Weighted Anderson clusters for the spin-(½, 1) Heisenberg comb

Each cell n ∈ ℤ has spins aₙ and bₙ of lengths ½ and 1 (ħ = 1), and

H = Σₙ [aₙ·aₙ₊₁ + 0.5 aₙ·bₙ].

Bound the ground-state energy per cell, e, by sharing each coupling among its copies in a finite cluster, equally and then optimally.

Gaps and percentage ranges come from the printed, rounded bounds, and the ranges are rounded outwards (lower ends down, upper ends up).

If the translates of K add up to H, then e is at least K's lowest level. All bounds are verified and rounded outwards. On the consecutive sites a₁, b₁, a₂, equal shares give

K = a₁·a₂ + (1/2) a₁·b₁.

For total spin 1, with a₁ + b₁ of length ½ or 3/2, the matrix is [[−7/12, −√2/3], [−√2/3, −1/6]]. The sectors of K begin at −0.25 for total spin 0 (1 multiplet), −(3 + √17)/8 ≈ −0.8904 for 1 (2) and 0.5 for 2 (1). So e ≥ −0.891.

On the consecutive sites a₁, b₁, a₂, b₂, a₃ (written a₁…a₃), equal shares give

K = (1/2) (a₁·a₂ + a₂·a₃) + (1/4) (a₁·b₁ + a₂·b₂).

The sectors of K begin at −0.793 for total spin ½ (6 multiplets), −0.750 for 3/2 (7), −0.503 for 5/2 (4) and 0.5 for 7/2 (1). So e ≥ −0.793.

The lowest multiplet has ⟨a₁·a₂⟩ = −0.33 and ⟨a₂·a₃⟩ = −0.52; ⟨a₁·b₁⟩ = −0.90 and ⟨a₂·b₂⟩ = −0.57. To first order, moving part of a positive coupling to a copy with a higher mean raises the level. Optimizing and rounding gives

K = 0.5 a₁·a₂ + 0.5 a₂·a₃ + 0.5 a₂·b₂.

For total spin 5/2, with a₁ + b₁, a₁ + b₁ + a₂ and a₁ + b₁ + a₂ + b₂ of lengths (½, 1, 2), (3/2, 1, 2), (3/2, 2, 2) or (3/2, 2, 3), the matrix is [[1/3, −√2/6, 0, 0], [−√2/6, −19/48, 7/16, √14/16], [0, 7/16, 5/48, −√14/48], [0, √14/16, −√14/48, 5/24]]. The sectors of K begin at −0.75 for total spin ½, −0.75 for 3/2, −0.75 for 5/2 and 0.5 for 7/2. So e ≥ −0.75. These shares leave b₁ out altogether.

Matrix-product states of bond dimension χ give e ≤ −0.691 (χ = 2), −0.701 (χ = 4), −0.706 (χ = 8) and −0.707 (χ = 16 to 48). For 10 of the 16 clusters tried, picked by their results, the table has the lower bound with equal shares, that level's total spin, and the bound with optimized shares. A gap is the distance to −0.707 as a fraction of |e| ≈ 0.707.

cluster | spins | states | equal shares | total spin | gap | optimized | gap | time
a₁b₁a₂ | 3 | 12 | −0.891 | 1 | 26% | −0.891 | 26% | 0.01 s
a₁…b₂ | 4 | 36 | −0.891 | 0 | 26% | −0.891 | 26% | 0.01 s
a₁…a₃ | 5 | 72 | −0.793 | ½ | 12% | −0.75 | 6.1% | 0.02 s
a₁…b₃ | 6 | 216 | −0.777 | ½ | 9.9% | −0.749 | 5.9% | 0.02 s
a₁…a₄ | 7 | 432 | −0.764 | 1 | 8.1% | −0.738 | 4.4% | 0.05 s
a₁…b₄ | 8 | 1296 | −0.758 | 0 | 7.2% | −0.736 | 4.1% | 0.2 s
a₁…a₅ | 9 | 2592 | −0.751 | ½ | 6.2% | −0.726 | 2.7% | 0.5 s
b₁…b₅ | 9 | 3888 | −0.758 | 1 | 7.2% | −0.736 | 4.1% | 0.8 s
a₁…b₅ | 10 | 7776 | −0.744 | ½ | 5.2% | −0.725 | 2.5% | 1 s
a₁…a₆ | 11 | 15552 | −0.742 | 1 | 5.0% | −0.721 | 2.0% | 2 s

So −0.721 ≤ e ≤ −0.707. The lower bound comes from the row a₁…a₆, whose shares are listed below. Optimized, a₁…a₄ already beats the −0.742 of eleven spins with equal shares. The cluster b₁…b₅, which cuts a₁·a₂, a₁·b₁ on the left and a₅·a₆ on the right, leaves an optimized gap of 0.029, which is 1.5 times the 0.019 of a₁…a₅, which cuts a₀·a₁ on the left and a₅·a₆, a₅·b₅ on the right. On a₁…a₅ optimizing gains 0.025. With the rest kept equal, reweighting aₙ·aₙ₊₁ alone recovers 54% of the unrounded gain; aₙ·bₙ alone, 60% (separate gains need not add up).

On a₁…a₆, the rounded shares below, listed from left to right, prove e ≥ −0.721. At the optimum, some state of the lowest level gives all copies of a term one mean. The means are uncertified.

term | copies' means at equal shares | new shares | common mean at the optimum | trial state
aₙ·aₙ₊₁ | −0.37, −0.32, −0.34, −0.29, −0.53 | 0.11, 0.28, 0.33, 0.22, 0.06 | −0.349 | −0.330
aₙ·bₙ | −0.85, −0.74, −0.75, −0.78, −0.58 | 0.02, 0.1, 0.16, 0.15, 0.07 | −0.743 | −0.756

The classical energy is −0.5, so fluctuations deepen it by 41.4 to 44.2%. Linear spin-wave theory gives −0.6958, above [−0.721, −0.707].

With coupling J on aₙ·bₙ, the cluster a₁…a₃ has these rounded best shares. The upper bounds use χ ≤ 16.

J | equal-share bound | shares of aₙ·aₙ₊₁ | aₙ·bₙ | e ≥ | e ≤
0.25 | −0.626 | 0.5, 0.5 | 0, 0.25 | −0.588 | −0.541
0.75 | −0.990 | 0.5, 0.5 | 0, 0.75 | −0.953 | −0.911
1 | −1.204 | 0.5, 0.5 | 0.1, 0.9 | −1.172 | −1.134
1.5 | −1.663 | 0.5, 0.5 | 0.25, 1.25 | −1.640 | −1.605